Two-sided bounds for a Dirac particle in the cut-off Coulomb potential

In the continuum in three dimensions (ħ = c = 1, unit mass), the radial Dirac equations are G′ + κG/r = (1 + E − V)F and F′ − κF/r = (1 − E + V)G, with V = −1.2/(r + 0.2). Bound the lowest level above −1 for κ = −1 (1s1/2), κ = −2 (2p3/2) and κ = 1 (2p1/2). Errors are relative to the binding energy 1 − E.

Bounds are rounded outwards (lower ones down, upper ones up). Errors come from the printed numbers.

Eliminating F shows that Q = ∫[(G′ + κG/r)²/(1 + E − V) + (1 − E + V)G²] dr vanishes on an eigenfunction. Its denominator is positive for E > −1, as V ≤ 0. Completing the square with any guess y(r) for −F/G gives Q ≥ ∫(1 + y²)(L − E)G² dr, where L = V + (1 − y² + y′ − 2κy/r)/(1 + y²). So E ≥ inf L. Since Q falls as E rises, any G with Q < 0 at a trial energy under 1 puts a level below it (Talman's minimax). Averages are taken in G². From a simple start, and with coefficients from convex optimization, each step adds the term that does best and can be rounded and proved in interval arithmetic, with near ties going to the shorter formula. A few of the others, picked by rank, are compared with it, using unrounded and uncertified optima. The tables give L at a few radii, the lower bound's error, and the time to round and prove it. Errors are measured from the middle of a validated node count's interval.

Take κ = −1 (1s1/2).
1. With y = 0.5, L = V + (0.75 + 1/r)/1.25 ≥ 0.397, tightest at r ≈ 0.89.
2. Adding 1/(0.5 + r) removes 97% of the error. That gain would be 89% as large with r/√(1 + r²) and 49% with r/(0.25 + r²). With y = 0.572 − 0.236/(0.5 + r), y′ + 2y/r = 1.144/r − 0.944(1 + r)/(r(1 + 2r)²) and L ≥ 0.5025, tightest at r ≈ 0.50 and 2.6.
3. Adding r/√(0.04 + r²) removes 87% of the error. That gain would be 82% as large with r/(0.0025 + r²) and 16% with r/(0.04 + r²). With y = 0.49 − 0.2347/(0.5 + r) + 0.07816r/√(0.04 + r²), y′ + 2y/r = 0.98/r − 0.9388(1 + r)/(r(1 + 2r)²) + 0.3908(3 + 50r²)/(1 + 25r²)^(3/2) and L ≥ 0.50571, tightest at r ≈ 0.55 and 1.8.
4. Adding e^(−5r) removes 38% of the error. That gain would be about as large with r/(0.25 + r²) and 15% with r/√(4 + r²). With y = 0.51 − 0.2354/(0.5 + r) + 0.05805r/√(0.04 + r²) − 0.01348e^(−5r), y′ + 2y/r = 1.02/r − 0.9416(1 + r)/(r(1 + 2r)²) + 0.29025(3 + 50r²)/(1 + 25r²)^(3/2) + 0.01348(5 − 2/r)e^(−5r) and L ≥ 0.50589, tightest at r ≈ 0.13, 0.45 and 1.6.
A node count gives 0.506189 < E < 0.506190.
step | L(0.2) | L(0.68) | L(1.4) | L(2.5) | L(4) | error | time
1 | 1.600 | 0.413 | 0.421 | 0.476 | 0.514 | 22% | 10 ms
2 | 0.5777 | 0.5032 | 0.5033 | 0.5026 | 0.5029 | 0.75% | 90 ms
3 | 0.5178 | 0.50586 | 0.50579 | 0.50591 | 0.50679 | 0.097% | 0.2 s
4 | 0.50745 | 0.50604 | 0.50591 | 0.50618 | 0.50706 | 0.061% | 0.3 s
G = r e^(−r) has ⟨V⟩ ≈ −0.9211830 and ⟨1²/(1.50672 − V)⟩ ≈ 0.4278927, whose sum is below −0.49328, so E ≤ 0.50672 (0.11%). The Schrödinger equation gives about 0.5472, rest mass included, which these bounds exclude even without the node count.

Take κ = −2 (2p3/2). As V ≥ −1.2/r, E ≥ √(1 − (1.2/2)²) ≥ 0.800 (20%).
1. With y = 0.29, L = V + (0.9159 + 1.16/r)/1.0841 ≥ 0.8262, tightest at r ≈ 3.4.
2. Adding r/(0.25 + r²) removes 94% of the error. That gain would be 99.9% as large with r/(0.5 + r). With y = 0.3 − 0.0752r/(0.25 + r²), y′ + 4y/r = 1.2/r − 0.3008(5 + 12r²)/(1 + 4r²)² and L ≥ 0.83242, tightest at r ≈ 3.8.
3. Adding e^(−5r) removes 60% of the error. That gain would be 99% as large with r/(0.5 + r). With y = 0.3006 − 0.0785r/(0.25 + r²) − 0.3e^(−5r), y′ + 4y/r = 1.2024/r − 0.314(5 + 12r²)/(1 + 4r²)² + 0.3(5 − 4/r)e^(−5r) and L ≥ 0.83264, tightest at r ≈ 1.3 and 4.4.
A node count gives 0.8327865 < E < 0.8327866.
step | L(1) | L(2.3) | L(3.9) | L(6.2) | L(10) | error | time
1 | 0.9149 | 0.8301 | 0.8265 | 0.8299 | 0.8342 | 3.9% | 20 ms
2 | 0.83252 | 0.83272 | 0.83242 | 0.83269 | 0.83319 | 0.22% | 0.1 s
3 | 0.83339 | 0.83288 | 0.83265 | 0.83273 | 0.83304 | 0.088% | 0.2 s
G = r² e^(−0.6r) has ⟨V⟩ ≈ −0.3340989 and ⟨0.6²/(1.83293 − V)⟩ ≈ 0.1670223, whose sum is below −0.16707, so E ≤ 0.83293 (0.086%). G = r^1.89 e^(−0.567r) has ⟨V⟩ ≈ −0.33371214 and ⟨(0.11/r + 0.567)²/(1.832798 − V)⟩ ≈ 0.16651000, whose sum is below −0.167202, so E ≤ 0.832798 (0.0068%).

Take κ = 1 (2p1/2).
1. With y = −0.39/r − 0.03, y′ − 2y/r = 1.17/r² + 0.06/r and L ≥ 0.653, tightest at r ≈ 1.6.
2. Adding 1/(1 + r) removes 99% of the error. That gain would be 97% as large with r/(0.5 + r). With y = −0.385/r + 0.341 − 1.24/(1 + r), y′ − 2y/r = 1.155/r² − 0.682/r + 1.24(2 + 3r)/(r(1 + r)²) and L ≥ 0.7894, tightest at r ≈ 1.7 and 5.2.
3. Adding r/√(0.25 + r²) removes 90% of the error. That gain would be 92% as large with r/(0.01 + r²). With y = −0.385/r + 0.22 − 1.233/(1 + r) + 0.11794r/√(0.25 + r²), y′ − 2y/r = 1.155/r² − 0.44/r + 1.233(2 + 3r)/(r(1 + r)²) − 0.23588(1 + 8r²)/(1 + 4r²)^(3/2) and L ≥ 0.79093, tightest at r ≈ 0.96 and 3.5.
A node count gives 0.791092 < E < 0.791093.
step | L(0.5) | L(1.5) | L(2.8) | L(4.8) | L(8) | error | time
1 | 1.392 | 0.656 | 0.710 | 0.798 | 0.867 | 66% | 50 ms
2 | 0.8227 | 0.7896 | 0.7897 | 0.7895 | 0.7896 | 0.81% | 0.2 s
3 | 0.79100 | 0.79104 | 0.79097 | 0.79106 | 0.79169 | 0.078% | 0.3 s
G = r² e^(−0.79r) has ⟨V⟩ ≈ −0.430405 and ⟨(3/r − 0.79)²/(1.7955 − V)⟩ ≈ 0.225858, whose sum is below −0.2045, so E ≤ 0.7955 (2.1%). G = r^1.54 e^(−0.629r) has ⟨V⟩ ≈ −0.4403155 and ⟨(2.54/r − 0.629)²/(1.79125 − V)⟩ ≈ 0.2315621, whose sum is below −0.20875, so E ≤ 0.79125 (0.075%).

Without the node counts, the best bounds above put E(−2) − E(−1) between 0.32592 and 0.32691, and E(1) − E(−2) between −0.04187 and −0.04139, which fixes the sign of this spin–orbit splitting.